Error bounds on the quadrupole moment Θ_xx of TeO₂

TeO₂ lies in the yz plane, with z pointing from Te along the bisector of its two equal bonds. It has Te–O = 1.83 Å and ∠OTeO = 112°. Ĥ is the Coulomb Hamiltonian of 10 electrons (30 more are frozen) in 9 orbitals: 8a₁² 3b₁² 6b₂² 9a₁² 2a₂² of Hartree–Fock (RHF) in def2-TZVP (whose core potential replaces a further 28 electrons, not counted in the labels), and the span of their 4 most occupied MP2 natural virtuals. Its rounded integrals define a finite-basis problem, not the continuum one. Energies are in mEh, with totals counted from E(RHF) = −416.658 Eh. The Fock levels are 8a₁ −556, 3b₁ −523, 6b₂ −478, 9a₁ −447, 2a₂ −441, 4b₁ 69, 7b₂ 357, 10a₁ 361 and 3a₂ 810. Percentages are uncertified weights of vectors in excitations i → a of the RHF determinant (only the largest are listed).

ψ is the lowest of 1368 ¹A₁ states (in C₂v), and A is the quadrupole moment Θ_xx, ½Σq(3x² − r²) over all charges q, about the centre of nuclear charge (in ea₀²). Operators are projected on these states. Enclose ⟨A⟩ in ψ from the means E, a and standard deviations σ, Δ of Ĥ, A in trial states φ: configuration interaction truncated by excitation rank. A sharp floor under the second level may be used. Bounds are rounded outwards. Widths are taken from the printed bounds; other table entries, intermediate steps and diagnostics use unrounded values.

As an exception, ratios quoted in the text come from the printed numbers. Bounds on sin θ are rounded up, and the worst-case cos θ down.

The one-electron matrix of A has the rounded eigenvalues −2.49, 0.71, 2.02, 3.33, 4.22, 4.53, 4.8, 5.41, 5.54, and the nuclei and frozen electrons add −31.43. Filling the unrounded ones from either end with 5 pairs gives A₋ = −15.9 ≤ A ≤ A₊ = 17.6. Shell by shell, RHF gives −31.428 (nuclei and frozen electrons) + 2×4.337 (8a₁) + 2×1.462 (3b₁) + 2×5.536 (6b₂) + 2×4.434 (9a₁) + 2×3.678 (2a₂) ≈ 7.47. The determinant's Δ² = 2×3.48² (3b₁ → 4b₁) + 2×1.83² (2a₂ → 3a₂) + 2×1.24² (8a₁ → 10a₁) + … ≈ 5.84², and its σ² = 442² is 16% 6b₂ 2a₂ → 4b₁ 10a₁, 12% 9a₁ 2a₂ → 4b₁ 7b₂ and 9.9% 3b₁ 2a₂ → 4b₁ 3a₂. The second ¹A₁ level (50% 3b₁ → 4b₁), rounded down, is β = 156. A verified Cholesky factorization of Ĥ − β plus a rank-one term proves that only ψ lies below it (this step needs the whole matrix, and is not timed below).

Write ψ = φ cos θ + χ sin θ, with χ ⊥ φ. Any admixture of levels above β adds to the spread of φ's energy, so (Temple, Eckart) tan θ ≤ σ/(β − E), which for CISD is 186.6/(156 + 126.3): at worst, sin θ = 0.552 and cos θ = 0.8338. If B ⪰ 0 has mean b in φ, Cauchy–Schwarz gives ⟨B⟩ ≥ ⟨ψ|B|φ⟩²/b ≥ (b cos θ − Δ sin θ)²/b for a positive bracket (Weinhold). Here a = 6.51 and Δ = 4.983. For B = A + 15.9 the bracket is 22.41×0.8338 − 4.983×0.552 = 15.93, so ⟨A⟩ ≥ −15.9 + 15.93²/22.41 ≈ −4.6. For B = 17.6 − A the bracket is 11.09×0.8338 − 4.983×0.552 = 6.50, so ⟨A⟩ ≤ 17.6 − 6.50²/11.09 ≈ 13.8.

The same steps for each trial state, with the milliseconds taken to find it, give:
φ | dimension | ms | E | σ | a | Δ | sin θ ≤ | lower | upper
RHF | 1 | <0.1 | 0.0 | 442 | 7.47 | 5.84 | 0.943 | −15.7 | A₊
CISD | 66 | 0.5 | −126.3 | 187 | 6.51 | 4.98 | 0.552 | −4.6 | 13.8
CISDT | 276 | 4 | −133.0 | 140 | 6.56 | 4.88 | 0.436 | −1.4 | 12.1
CISDTQ | 717 | 41 | −140.2 | 48.7 | 6.47 | 4.83 | 0.163 | 4.3 | 8.3
CISDTQ5 | 1116 | 140 | −140.8 | 22.8 | 6.46 | 4.83 | 0.0768 | 5.5 | 7.3
CISDTQ56 | 1322 | 220 | −140.9 | 5.07 | 6.46 | 4.83 | 0.0171 | 6.28 | 6.63

The RHF value, 7.466, is first excluded by CISDTQ5, and CISDTQ56 proves that correlation in this space lowers ⟨A⟩ by 0.83 to 1.19 ea₀². ⟨A⟩ is positive, as CISDTQ is the first to prove. The width at CISDTQ56 is 35% of 1.01, the distance from RHF's 7.47 to the uncertified true 6.46.

Diagonalization (uncertified) gives E₀ = −140.95 and ⟨A⟩ = 6.460, and locates the slack. For some of the trial states, the table compares the bound on sin θ that an exact E₀ would allow with the true value, and then shows what the error χ is made of and how much it changes ⟨A⟩:
φ | E − E₀ | Eckart's √((E − E₀)/(β − E₀)) | true sin θ | χ | unsigned cosine of χ and (A − a)φ | linear term, sin 2θ ⟨χ, Aφ⟩ | ⟨A⟩ − a
CISD | 15 | 0.23 | 0.092 | 42% triples | 0.020 | −0.018 | −0.054
CISDT | 8.0 | 0.17 | 0.063 | 82% quadruples | 0.13 | −0.081 | −0.10
CISDTQ | 0.72 | 0.050 | 0.016 | 75% 5-fold excitations | 0.026 | −0.0040 | −0.0059
CISDTQ5 | 0.14 | 0.022 | 0.0062 | 93% 6-fold excitations | 0.022 | −0.0013 | −0.0017
CISDTQ56 | 0.0055 | 0.0044 | 0.0011 | 90% 7-fold excitations | 0.0034 | −3.6×10⁻⁵ | −4.8×10⁻⁵

At CISDT, the bound on sin θ is 6.9 times the truth: it allows for an error only 297 above E₀, while the root-mean-square excitation is 2240. For CISDT, (A − a)φ is 86% singles and χ mainly quadruples, and taking the two as parallel overstates the linear term 7.7-fold.

With CISDTQ56's sin θ ≤ 0.0171, other observables are bounded too:
observable | range | RHF | a | Δ | lower | upper
occupation of 4b₁, the number of electrons in that orbital | [0, 2] | 0 | 0.139 | 0.453 | 0.123 | 0.155
dipole moment μ_z, Σqz over all charges q, about the centre of nuclear charge (in D) | [−16.3, 11.8] | −4.91 | −4.32 | 3.07 | −4.43 | −4.20